Cluster expansion of a lattice gas on the Shastry–Sutherland lattice: how to share the energy among clusters

The infinite Shastry–Sutherland lattice has sites (1,−2), (−2,−1), (2,1), (−1,2), repeated with periods (6,0) and (0,6), with metric R² = x² + y². Each site has an occupation n = 0 or 1, and H = Σ V nᵢnⱼ + Σ W nᵢnⱼnₖ − Σ μ nᵢ, counting each pair once, with couplings labelled by symmetry class. W₁ acts on every image of the triangle (2,1), (−1,2), (1,4) (1 per site). W₂ acts on every image of the right triangle (1,−2), (2,1), (−1,2) (2 per site).

class | R² | example | pairs per site
1 | 8 | (4,−1) to (2,1) | 1/2
2 | 10 | (2,1) to (−1,2) | 2
5 | 34 | (1,−2) to (−4,1) | 2

Bound the ground-state energy per site, E₀, for (V₁, V₂, V₅, W₁, W₂, μ) = (8, 2, −1, 1, −1, 3), (8, −3, 2, 1, −1, 3) and (4, 3, −1, −1, −1, 4).

With spatial averages θ = ⟨n⟩, P = ⟨nᵢnⱼ⟩ and T = ⟨nᵢnⱼnₖ⟩, the energy per site is E = (1/2)V₁P₁ + 2V₂P₂ + 2V₅P₅ + W₁T₁ + 2W₂T₂ − μθ. If a cluster's energy ε averages to E over its symmetry images, then E₀ ≥ min ε. Equal shares divide each coefficient by the number of such terms in the cluster. Optimized shares, from a linear program, move weight between terms that are congruent under the lattice's symmetries. Consistent marginals also allow differences of congruent products that are not in H, which average to zero too. Every bound is checked exactly on all states. The clusters need not be nested, and a site's letter also stands for its value.

sites | cluster | terms in θ, P₁, P₂, P₅, T₁, T₂ | states up to symmetry
5 | a (−2,−1), b (2,1), c (−1,2), d (1,4), e (4,5) | 5, 1, 4, 2, 1, 2 | 20
8 | a (−1,−4), b (1,−2), c (−2,−1), d (4,−1), e (−4,1), f (2,1), g (−1,2), k (1,4) | 8, 4, 8, 8, 4, 4 | 70
9 | a (1,−2), b (−2,−1), c (4,−1), d (2,1), e (−1,2), f (5,2), g (1,4), k (−2,5), l (4,5) | 9, 2, 12, 4, 4, 8 | 288
12 | a (2,−5), b (5,−4), c (1,−2), d (7,−2), e (−2,−1), f (4,−1), g (2,1), k (8,1), l (−1,2), m (5,2), o (1,4), p (4,5) | 12, 3, 16, 8, 4, 16 | 1104

The 5-site cluster can be checked by hand. The table below lists its states up to symmetry, with their sums of the terms in θ, P₁, P₂, P₅, T₁, T₂, and their energies.
For (8, 2, −1, 1, −1, 3), equal shares for (θ, P₁, P₂, P₅, T₁, T₂) are (−3/5, 4, 1, −1, 1, −1), which gives ε₁ ≥ −12/5. Adding (19/15)(a + e) − (11/15)(c + d) − (16/15)b − (2/3)(ac + de) + (2/3)(bc + bd), which averages to 0, gives ε₁′ ≥ −5/3.
For (8, −3, 2, 1, −1, 3), equal shares are (−3/5, 4, −3/2, 2, 1, −1), which gives ε₂ ≥ −29/5. Adding −(9/10)(a + e) − (19/10)(c + d) + (28/5)b + (5/2)(ac + de) − (5/2)(bc + bd), which averages to 0, gives ε₂′ ≥ −3.
For (4, 3, −1, −1, −1, 4), equal shares are (−4/5, 2, 3/2, −1, −1, −1), which gives ε₃ ≥ −13/5. Adding (4/5)(a + e) − (1/5)(c + d) − (6/5)b − (1/2)(ac + de) + (1/2)(bc + bd), which averages to 0, gives ε₃′ ≥ −2.

abcde | sums of its terms | 5ε₁ | 3ε₁′ | 10ε₂ | 2ε₂′ | 10ε₃ | ε₃′
00000 | 0, 0, 0, 0, 0, 0 | 0 | 0 | 0 | 0 | 0 | 0
00001 | 1, 0, 0, 0, 0, 0 | −3 | 2 | −6 | −3 | −8 | 0
00010 | 1, 0, 0, 0, 0, 0 | −3 | −4 | −6 | −5 | −8 | −1
00011 | 2, 0, 1, 0, 0, 0 | −1 | −1 | −27 | −6 | −1 | 0
00101 | 2, 0, 0, 1, 0, 0 | −11 | −5 | 8 | −4 | −26 | −2
00110 | 2, 1, 0, 0, 0, 0 | 14 | 4 | 28 | −2 | 4 | 0
00111 | 3, 1, 1, 1, 0, 0 | 11 | 4 | 27 | 1 | 1 | 0
01000 | 1, 0, 0, 0, 0, 0 | −3 | −5 | −6 | 10 | −8 | −2
01001 | 2, 0, 0, 0, 0, 0 | −6 | −3 | −12 | 7 | −16 | −2
01010 | 2, 0, 1, 0, 0, 0 | −1 | −4 | −27 | −3 | −1 | −1
01011 | 3, 0, 2, 0, 0, 1 | −4 | −4 | −58 | −6 | −4 | −1
01101 | 3, 0, 1, 1, 0, 0 | −9 | −5 | −13 | −2 | −19 | −2
01110 | 3, 1, 2, 0, 1, 0 | 26 | 12 | 2 | −6 | 16 | 1
01111 | 4, 1, 3, 1, 1, 1 | 18 | 9 | −9 | −5 | 3 | 0
10001 | 2, 0, 0, 0, 0, 0 | −6 | 4 | −12 | −6 | −16 | 0
10011 | 3, 0, 1, 1, 0, 0 | −9 | −2 | −13 | −5 | −19 | −1
10111 | 4, 1, 2, 2, 0, 0 | 8 | 4 | 26 | 4 | −2 | 0
11001 | 3, 0, 0, 0, 0, 0 | −9 | −1 | −18 | 4 | −24 | −2
11011 | 4, 0, 2, 1, 0, 1 | −12 | −5 | −44 | −5 | −22 | −2
11111 | 5, 1, 4, 2, 1, 2 | 10 | 6 | −20 | −4 | −10 | −1

For (8, 2, −1, 1, −1, 3), take particles only where 3x + y ≡ 1, 11 mod 12 (8-site cell). Its moments (θ, P₁, P₂, P₅, T₁, T₂) are (1/2, 0, 1/4, 1/4, 0, 1/4), so E₀ ≤ −3/2. The table gives a lowest state of each cluster under equal shares, and its lower bounds. Gaps, in brackets, are relative to the ordering energy (a uniformly random configuration’s energy minus this one’s), −1/8 + 3/2 = 11/8. Consistent marginals gain nothing over optimized shares on these clusters.

sites | lowest state | equal | optimized
5 | 11011 | −12/5 (65%) | −5/3 (12%)
8 | 10011001 | −5/2 (73%) | −3/2
9 | 001010001 | −2 (36%) | −3/2
12 | 011010111001 | −2 (36%) | −3/2

So E₀ = −3/2. On 5 sites equal shares pick 11011, which, averaged over the cluster's symmetries, gives ⟨c⟩ = 1/2 but ⟨a⟩ = 1, although these are congruent.

For (8, −3, 2, 1, −1, 3), take vacancies only where y ≡ 1, 2 mod 9 (12-site cell). Its moments are (2/3, 1/3, 1/2, 1/3, 1/3, 1/3), so E₀ ≤ −8/3. Gaps, in brackets, are relative to the ordering energy, −9/8 + 8/3 = 37/24. Consistent marginals gain nothing over optimized shares on these clusters.

sites | lowest state | equal | optimized
5 | 01011 | −29/5 (203%) | −3 (22%)
8 | 01100110 | −13/2 (249%) | −8/3
9 | 110101111 | −73/12 (222%) | −8/3
12 | 101010110111 | −41/8 (159%) | −8/3

So E₀ = −8/3. On 5 sites equal shares pick 01011, which gives ⟨b⟩ = 1 but ⟨a⟩ = 1/2.

For (4, 3, −1, −1, −1, 4), take particles only where y ≡ 1, 5 mod 9 (12-site cell). Its moments are (1/3, 0, 0, 1/6, 0, 0), so E₀ ≤ −5/3. Gaps, in brackets, are relative to the ordering energy, −7/8 + 5/3 = 19/24. Consistent marginals gain nothing over optimized shares on these clusters.

sites | lowest state | equal | optimized
5 | 00101 | −13/5 (118%) | −2 (42%)
8 | 10011001 | −3 (168%) | −5/3
9 | 001010001 | −7/3 (84%) | −5/3
12 | 010010110001 | −13/6 (63%) | −5/3

So E₀ = −5/3.

The linear programs for the two largest clusters took 0.1 s on 9 sites and 0.5 s on 12 sites.